Temple's inequality for a linear rotor in an axial field

(a) A linear rotor has H = L² + V with V = cos²θ + 2 cos³θ, in units of its rotational constant. E₀ is its lowest energy. Enclose E₀ from the mean and variance of H in simple states, with a proved bound on the next level.
(b) As in (a), with V = 2 cos²θ + 2 cos³θ.
(c) As in (a), with V = 4 cos²θ + 2 cos³θ.

Bounds are rounded outwards (lower ones down, upper ones up), and energy variances are rounded up. Gaps and percentages come from the rounded numbers as printed.

(a) The ground state has no node, so work among functions of θ alone. Here ∇²ψ = ψ″ + ψ′ cot θ, with weight sin θ. With c = cos θ ∈ [−1, 1], V = 2c³ + c².

Let E₁ be the next level in this sector. Without V, level n is n(n + 1). Since
  V + 1 = 2c³ + c² + 1 = (c + 1)[2(c − 1/4)² + 7/8] ≥ 0
min–max gives E₁ ≥ 2 − 1 = 1.

If E₁ ≥ ρ, then (H − E₀)(H − ρ) ≥ 0, so a state of mean energy η < ρ and variance σ² gives Temple's bounds η − σ²/(ρ − η) ≤ E₀ ≤ η. Take ρ = 1.

For ψ = 1 − c/2, Hψ = −c⁴ + 3c³/2 + c² − c. Averaging over the normalized measure, ⟨cⁿ⁺²⟩/⟨cⁿ⟩ = (n + 1)/(n + 3) and odd moments vanish, so ⟨c²⟩ = 1/3, ⟨c⁴⟩ = 1/5, ⟨c⁶⟩ = 1/7 and ⟨c⁸⟩ = 1/9. Then
  ‖ψ‖² = ⟨c²/4 − c + 1⟩ = 1/12 + 1 = 13/12
  (ψ, Hψ) = ⟨c⁵/2 − 7c⁴/4 + c³ + 3c²/2 − c⟩ = −7/20 + 1/2 = 3/20
  ‖Hψ‖² = ⟨c⁸ − 3c⁷ + c⁶/4 + 5c⁵ − 2c⁴ − 2c³ + c²⟩ = 1/9 + 1/28 − 2/5 + 1/3 = 101/1260
so η = (3/20)/(13/12) = 9/65 and σ² = (101/1260)/(13/12) − (9/65)² < 0.0549. Thus E₀ ≥ 9/65 − 0.0549/(1 − 9/65) > 0.0747.

So 0.0747 ≤ E₀ ≤ 0.1385, a gap of 5.6% of the zero-point energy (1.13). Numerically (uncertified) E₀ ≈ 0.13385. On the same scale the lower bound misses it by 5.2%, and the upper by 0.41%. Weinstein's η − σ, which is first order in σ, gives only E₀ ≥ −0.0959 for this state.

(b) With c = cos θ ∈ [−1, 1], V = 2c³ + 2c².

Without V, level n is n(n + 1). Since
  V = 2c³ + 2c² = 2c²(c + 1) ≥ 0
min–max gives E₁ ≥ 2.

Take ρ = 2.

For ψ = 1 − c/2, Hψ = −c⁴ + c³ + 2c² − c. Averaging over the normalized measure, ⟨cⁿ⁺²⟩/⟨cⁿ⟩ = (n + 1)/(n + 3) and odd moments vanish, so ⟨c²⟩ = 1/3, ⟨c⁴⟩ = 1/5, ⟨c⁶⟩ = 1/7 and ⟨c⁸⟩ = 1/9. Then
  ‖ψ‖² = ⟨c²/4 − c + 1⟩ = 1/12 + 1 = 13/12
  (ψ, Hψ) = ⟨c⁵/2 − 3c⁴/2 + 5c²/2 − c⟩ = −3/10 + 5/6 = 8/15
  ‖Hψ‖² = ⟨c⁸ − 2c⁷ − 3c⁶ + 6c⁵ + 2c⁴ − 4c³ + c²⟩ = 1/9 − 3/7 + 2/5 + 1/3 = 131/315
so η = (8/15)/(13/12) = 32/65 and σ² = (131/315)/(13/12) − (32/65)² < 0.142. Thus E₀ ≥ 32/65 − 0.142/(2 − 32/65) > 0.3981.

For ψ = 1 − 2c/5 − c²/5, Hψ = −2c⁵/5 − 6c⁴/5 + 6c³/5 + 4c²/5 − 4c/5 + 2/5. With ⟨c¹⁰⟩ = 1/11 as well,
  ‖ψ‖² = ⟨c⁴/25 + 4c³/25 − 6c²/25 − 4c/5 + 1⟩ = 1/125 − 2/25 + 1 = 116/125
  (ψ, Hψ) = ⟨2c⁷/25 + 2c⁶/5 − 4c⁵/25 − 46c⁴/25 + 26c³/25 + 26c²/25 − 24c/25 + 2/5⟩ = 2/35 − 46/125 + 26/75 + 2/5 = 1144/2625
  ‖Hψ‖² = ⟨4c¹⁰/25 + 24c⁹/25 + 12c⁸/25 − 88c⁷/25 + 4c⁶/25 + 88c⁵/25 − 56c⁴/25 − 8c³/25 + 32c²/25 − 16c/25 + 4/25⟩ = 4/275 + 4/75 + 4/175 − 56/125 + 32/75 + 4/25 = 2208/9625
so η = (1144/2625)/(116/125) = 286/609 and σ² = (2208/9625)/(116/125) − (286/609)² < 0.0267. Thus E₀ ≥ 286/609 − 0.0267/(2 − 286/609) > 0.4521.

So 0.4521 ≤ E₀ ≤ 0.4697, a gap of 3.8% of the zero-point energy. Numerically (uncertified) E₀ ≈ 0.46714. On the same scale the lower bounds 0.3981 and 0.4521 miss it by 15% and 3.2%, and the upper bounds 0.4924 and 0.4697 by 5.4% and 0.55%. Weinstein's η − σ, which is first order in σ, gives only E₀ ≥ 0.3062 for the last state.

(c) With c = cos θ ∈ [−1, 1], V = 2c³ + 4c².

Without V, level n is n(n + 1). Since
  V = 2c³ + 4c² = c²(2c + 4) ≥ 0
min–max gives E₁ ≥ 2.

Take ρ = 2.

For ψ = 1 − 2c/3, (H − 1)ψ = −4c⁴/3 − 2c³/3 + 4c² − 2c/3 − 1. Averaging over the normalized measure, ⟨cⁿ⁺²⟩/⟨cⁿ⟩ = (n + 1)/(n + 3) and odd moments vanish, so ⟨c²⟩ = 1/3, ⟨c⁴⟩ = 1/5, ⟨c⁶⟩ = 1/7 and ⟨c⁸⟩ = 1/9. Then
  ‖ψ‖² = ⟨4c²/9 − 4c/3 + 1⟩ = 4/27 + 1 = 31/27
  (ψ, (H − 1)ψ) = ⟨8c⁵/9 − 8c⁴/9 − 10c³/3 + 40c²/9 − 1⟩ = −8/45 + 40/27 − 1 = 41/135
  ‖(H − 1)ψ‖² = ⟨16c⁸/9 + 16c⁷/9 − 92c⁶/9 − 32c⁵/9 + 176c⁴/9 − 4c³ − 68c²/9 + 4c/3 + 1⟩ = 16/81 − 92/63 + 176/45 − 68/27 + 1 = 3203/2835
so η = 1 + (41/135)/(31/27) = 196/155 and σ² = (3203/2835)/(31/27) − (41/155)² < 0.915. Thus E₀ ≥ 196/155 − 0.915/(2 − 196/155) = 963/47120 > 0.020.

For ψ = 1 − c/5 − 2c²/5, (H − 1)ψ = −4c⁵/5 − 2c⁴ + 6c³/5 + 2c² − c/5 − 1/5. With ⟨c¹⁰⟩ = 1/11 as well,
  ‖ψ‖² = ⟨4c⁴/25 + 4c³/25 − 19c²/25 − 2c/5 + 1⟩ = 4/125 − 19/75 + 1 = 292/375
  (ψ, (H − 1)ψ) = ⟨8c⁷/25 + 24c⁶/25 − 22c⁵/25 − 76c⁴/25 + 22c³/25 + 53c²/25 − 4c/25 − 1/5⟩ = 24/175 − 76/125 + 53/75 − 1/5 = 94/2625
  ‖(H − 1)ψ‖² = ⟨16c¹⁰/25 + 16c⁹/5 + 52c⁸/25 − 8c⁷ − 156c⁶/25 + 148c⁵/25 + 108c⁴/25 − 32c³/25 − 19c²/25 + 2c/25 + 1/25⟩ = 16/275 + 52/225 − 156/175 + 108/125 − 19/75 + 1/25 = 4204/86625
so η = 1 + (94/2625)/(292/375) = 1069/1022 and σ² = (4204/86625)/(292/375) − (47/1022)² < 0.0603. Thus E₀ ≥ 1069/1022 − 0.0603/(2 − 1069/1022) > 0.982.

So 0.982 ≤ E₀ ≤ 1.046, a gap of 6.2% of the zero-point energy. Numerically (uncertified) E₀ ≈ 1.0391. On the same scale the lower bounds 0.020 and 0.982 miss it by 98% and 5.5%, and the upper bounds 1.265 and 1.046 by 22% and 0.66%. Weinstein's η − σ, which is first order in σ, gives only E₀ ≥ 0.800 for the last state.